Replacing the long-range repulsion in an 11-dot piece of the triangular lattice by a short-range lower bound

The dots, with one orbital each, lie on a triangular grid:

 1   2   3   4   5
   6       7
 8   9  10
      11

The 15 nearest-neighbour bonds are 1–2–3–4–5, 8–9–10–11, 1–6, 2–6, 3–7, 4–7, 6–8, 6–9, 7–10 and 9–11. The Hamiltonian is H = −t Σ hᵢⱼ + U Σ nᵢ↑nᵢ↓ + Σ Vᵢⱼnᵢnⱼ, where hᵢⱼ = Σσ (c†ᵢσ cⱼσ + h.c.) hops along a bond. Here t = 1 and U = 12, so energies are in units of t. The last sum has each pair of dots once. At r spacings apart, Vᵢⱼ is 3/r rounded to 0.01.

E₀ is the lowest energy of this finite extended Hubbard model with three electrons. How much of the repulsion can a short-range model keep, while staying below it as an operator?

Bounds are rounded outwards (lower ones down, upper ones up), and the uniform repulsion W is rounded down. Errors come from the printed numbers.

Up to one-body terms the repulsion is ½Σᵢⱼ Vᵢⱼnᵢnⱼ, with Vᵢᵢ = U. Some of its rows are:
dot 1: 12.00, 3.00, 1.50, 1.00, 0.75, 3.00, 1.13, 1.73, 1.50, 1.13, 1.00
dot 2: 3.00, 12.00, 3.00, 1.50, 1.00, 3.00, 1.73, 1.50, 1.73, 1.50, 1.13
dot 3: 1.50, 3.00, 12.00, 3.00, 1.50, 1.73, 3.00, 1.13, 1.50, 1.73, 1.13
dot 4: 1.00, 1.50, 3.00, 12.00, 3.00, 1.13, 3.00, 0.87, 1.13, 1.50, 1.00
dot 5: 0.75, 1.00, 1.50, 3.00, 12.00, 0.83, 1.73, 0.69, 0.87, 1.13, 0.83
dot 6: 3.00, 3.00, 1.73, 1.13, 0.83, 12.00, 1.50, 3.00, 3.00, 1.73, 1.50

Put xᵢ = nᵢ − ρᵢ, with ρ = (0.32, 0.24, 0.17, 0.43, 0.3, 0.32, 0.16, 0.18, 0.33, 0.24, 0.31) rounded from the density of H's numerical ground state, so that Σxᵢ = 0; all eigenvalues below are on such neutral vectors. If V − W is positive semidefinite on them, dropping ½x·(V − W)x can only lower the energy. This is Onsager's argument, and it leaves the repulsion W and a one-body potential. The simpler model's ground state, tried in the full H, also gives an upper bound. A uniform on-site W can be as large as V's least eigenvalue, 7.957, whose charge pattern is (0.01, −0.44, 0.45, −0.08, 0.05, 0.41, −0.37, −0.02, −0.39, 0.37, 0.01). With W = 7.95, the dropped term's mean in H's numerical ground state is spread over V's eigenvectors as follows.

eigenvalue v | ⟨x²⟩ along it | ½(v − 7.95)⟨x²⟩
7.957 | 0.2500 | 0.001
8.075 | 0.2840 | 0.018
8.258 | 0.2829 | 0.044
8.600 | 0.2789 | 0.091
8.991 | 0.2928 | 0.152
9.520 | 0.2148 | 0.169
10.290 | 0.2157 | 0.252
11.406 | 0.1791 | 0.309
13.764 | 0.0905 | 0.263
15.398 | 0.0473 | 0.176

A small semidefinite program then chooses, for each of three ranges, a W that is positive semidefinite on neutral vectors and makes that mean nearly least, and V − W ⪰ 0 is checked exactly after rounding. The longest-ranged W is not shown. The table has each entry where some W isn't 0.

dot or pair | V | W on-site | W up to one bond
1 | 12.00 | 8.86 | 10.15
2 | 12.00 | 7.85 | 10.14
3 | 12.00 | 7.84 | 9.71
4 | 12.00 | 7.38 | 9.81
5 | 12.00 | 9.76 | 10.79
6 | 12.00 | 7.97 | 9.67
7 | 12.00 | 8.19 | 9.40
8 | 12.00 | 8.80 | 9.52
9 | 12.00 | 7.92 | 9.42
10 | 12.00 | 7.84 | 10.02
11 | 12.00 | 8.80 | 10.31
1–2 | 3.00 | 0 | 1.41
1–6 | 3.00 | 0 | 1.10
2–3 | 3.00 | 0 | 1.17
2–6 | 3.00 | 0 | 1.12
3–4 | 3.00 | 0 | 0.99
3–7 | 3.00 | 0 | 0.79
4–5 | 3.00 | 0 | 1.45
4–7 | 3.00 | 0 | 0.76
6–8 | 3.00 | 0 | 0.97
6–9 | 3.00 | 0 | 0.83
7–10 | 3.00 | 0 | 1.00
8–9 | 3.00 | 0 | 0.85
9–10 | 3.00 | 0 | 0.98
9–11 | 3.00 | 0 | 1.04
10–11 | 3.00 | 0 | 1.36

Each interacting model's energy is certified by Cholesky factorization in every spin sector, in about 0.04 s. The best determinant found gives −2.554, which is 0.236 above the last row's upper bound. Errors are measured from that bound, as shares of this correlation energy.

W | largest eigenvalue of V − W | dropped term's mean in H's state | Σ⟨nᵢ↑nᵢ↓⟩ in the simpler model | E₀ ≥ | E₀ ≤ | lower bound's error
none (Hartree) | 15.40 | 9.966 | 0.24 | −14.224 | 0.086 | 4845%
uniform on-site | 7.45 | 1.475 | 0.02 | −4.431 | −2.581 | 695%
on-site | 7.18 | 1.112 | 0.02 | −4.060 | −2.580 | 538%
up to one bond | 3.47 | 0.299 | 0.01 | −3.105 | −2.773 | 133%
up to two bonds | 0.74 | 0.105 | 0.01 | −2.898 | −2.788 | 46%
all of V | 0.00 | 0.000 | 0.01 | −2.791 | −2.790 | –

Cutting V off in the fluctuations x, while keeping the one-body potential, isn't safe. Taking U alone or U and the bonds' Vᵢⱼ as W leaves least eigenvalues of −4.04 and −4.15 in V − W, and gives energies of about −0.035 and −2.566, both above E₀.